Delsarte–Yudin bounds for 200 particles on the sphere S¹⁶ with the Riesz repulsion 1/r⁴

N = 200 classical particles lie on the unit sphere in ℝ¹⁷, and r is the chord between two. The energy E sums 1/r⁴ over all 19900 pairs, and E₀ is its minimum.

Bounds are rounded outwards (lower ones down, upper ones up). Gaps come from the printed bounds.

With t = x·y = 1 − r²/2, a pair has f(t) = 1/(2 − 2t)². The zonal polynomials of S¹⁶ are P₁ = t, P₂ = (17t² − 1)/16, P₃ = (19t³ − 3t)/16, P₄ = (133t⁴ − 38t² + 1)/96, P₅ = (161t⁵ − 70t³ + 5t)/96, … By the addition theorem, each structure factor S_k = 1 + (1/100) Σ_pairs P_k(t) is a sum of squares. For h = Σ c_k P_k,
E = 20000 c₀ − 100 h(1) + Σ_pairs (f − h) + 100 Σ_(k≥1) c_k S_k,
so E₀ ≥ 20000 c₀ − 100 h(1) if h ≤ f and c₁, c₂, … ≥ 0.

Where should h touch f? The uniform moments are ⟨t^j⟩ = 0, 1/17, 0, 3/323, 0, … If S₁ to S_m vanished, a particle's 199 partners would have Σ t^j = 200⟨t^j⟩ − 1 = −1, 183/17, −1, 277/323, −1, … up to j = m. Rule m, the Gauss or Radau quadrature for these sums, puts w partners at each root t of a polynomial. As f's derivatives are nonnegative, its Hermite interpolant there is an h ≤ f. Each has c_k ≥ 0, and proves E₀ ≥ 100 Σ w f. The last column is the rule's own 1 + Σ w P_(m+1)(t), which no real configuration can make negative. All entries are calculated from the unrounded t and w.
m | polynomial | t (w) | f(t) | lower bound | S_(m+1)
1 | 199t + 1 | −0.005 (199) | 0.2475 | 4925 | −11
2 | (t + 1)(1683t − 83) | −1 (10.31), 0.049 (188.69) | 0.06250, 0.2766 | 5283 | −11
3 | 1547t² + 136t − 83 | −0.280 (83.07), 0.192 (115.93) | 0.1527, 0.3827 | 5705.2 | −0.27
4 | (t + 1)(1577t² + 106t − 83) | −1 (0.25), −0.265 (86.58), 0.198 (112.17) | 0.06250, 0.1561, 0.3889 | 5715.7 | 1.1
At m = 5, 285t³ + 1292t² + 91t − 68 has a root outside (−1, 1). Rule 4 has S₆ = 1.8, S₇ = 0.60, S₈ = 1.1, S₉ = 0.80, S₁₀ = 1.3, and nothing negative up to k = 18, so by duality those degrees add nothing.

For an explicit h of degree 4, round the nodes to −1, −0.3, −0.3, 0.2, 0.2 (doubled where h is tangent). Calculated unrounded and shown to 5 decimals, f's divided differences are
order 0: 0.0625, 0.14793, 0.14793, 0.39063, 0.39063
order 1: 0.12204, 0.22758, 0.48539, 0.97656
order 2: 0.15077, 0.51562, 0.98234
order 3: 0.30404, 0.93345
order 4: 0.52451
h = 0.0625 + 0.12204(t + 1) + 0.15077(t + 1)(t + 0.3) + 0.30404(t + 1)(t + 0.3)² + 0.52451(t + 1)(t + 0.3)²(t − 0.2)
= 0.2477 + 0.50266t + 0.8313t² + 1.03835t³ + 0.52451t⁴
= 0.30147 + 0.66661 P₁ + 0.92344 P₂ + 0.8744 P₃ + 0.37859 P₄.
Here f − h = (t + 1)(t + 0.3)²(t − 0.2)² f⁽⁵⁾(ξ)/120 ≥ 0, h(1) = 3.14451 and E₀ ≥ 5714.

The best of 78 numerical descents has, numerically, 200 inequivalent sites, with t from −0.571 to 0.370. Its verified energy gives 5715.7 ≤ E₀ ≤ 5744.3. Random positions average 6218.8, so the correlation energy (the amount that the upper bound saves) is 474.5. Relative to the correlation energy, the gap is 173% at degree 1, 97% at 2, 8.2% at 3 and 6.0% at 4.

Of the remaining gap of 28.6, Σ (f − h) supplies 71.6% (all shares are uncertified, and from unrounded values). Here the trial's pairs are assigned to the relaxed optimum's nearest shell in t:
r | partners, relaxed | partners, trial | share of gap
1.266 | 112 | 113.16 | 47.1%
1.591 | 86.6 | 85.84 | 24.5%
2.000 | 0.25 | 0 | 0%
The S_k supply 28.4%. Forbidding P_k at degree 4 adds the last column to the relative gap. A 0 means zero within the solvers' tolerance.
k | c_k | relaxed S_k | trial S_k | share of gap | loss
1 | 0.669 | 0 | 3.3×10⁻⁷ | under 0.1% | 654%
2 | 0.925 | 0 | 0.00022 | 0.1% | 167%
3 | 0.896 | 0 | 0.0093 | 2.9% | 91%
4 | 0.401 | 0 | 0.18 | 25.4% | 2.2%

No slack term can exceed the gap, so a ground state has every r ≥ 0.42 (by interval bounds on the last f − h; the trial's least is 1.123) and S₁ ≤ 28.6/(100c₁) ≤ 0.43, or |Σx| ≤ 9.3.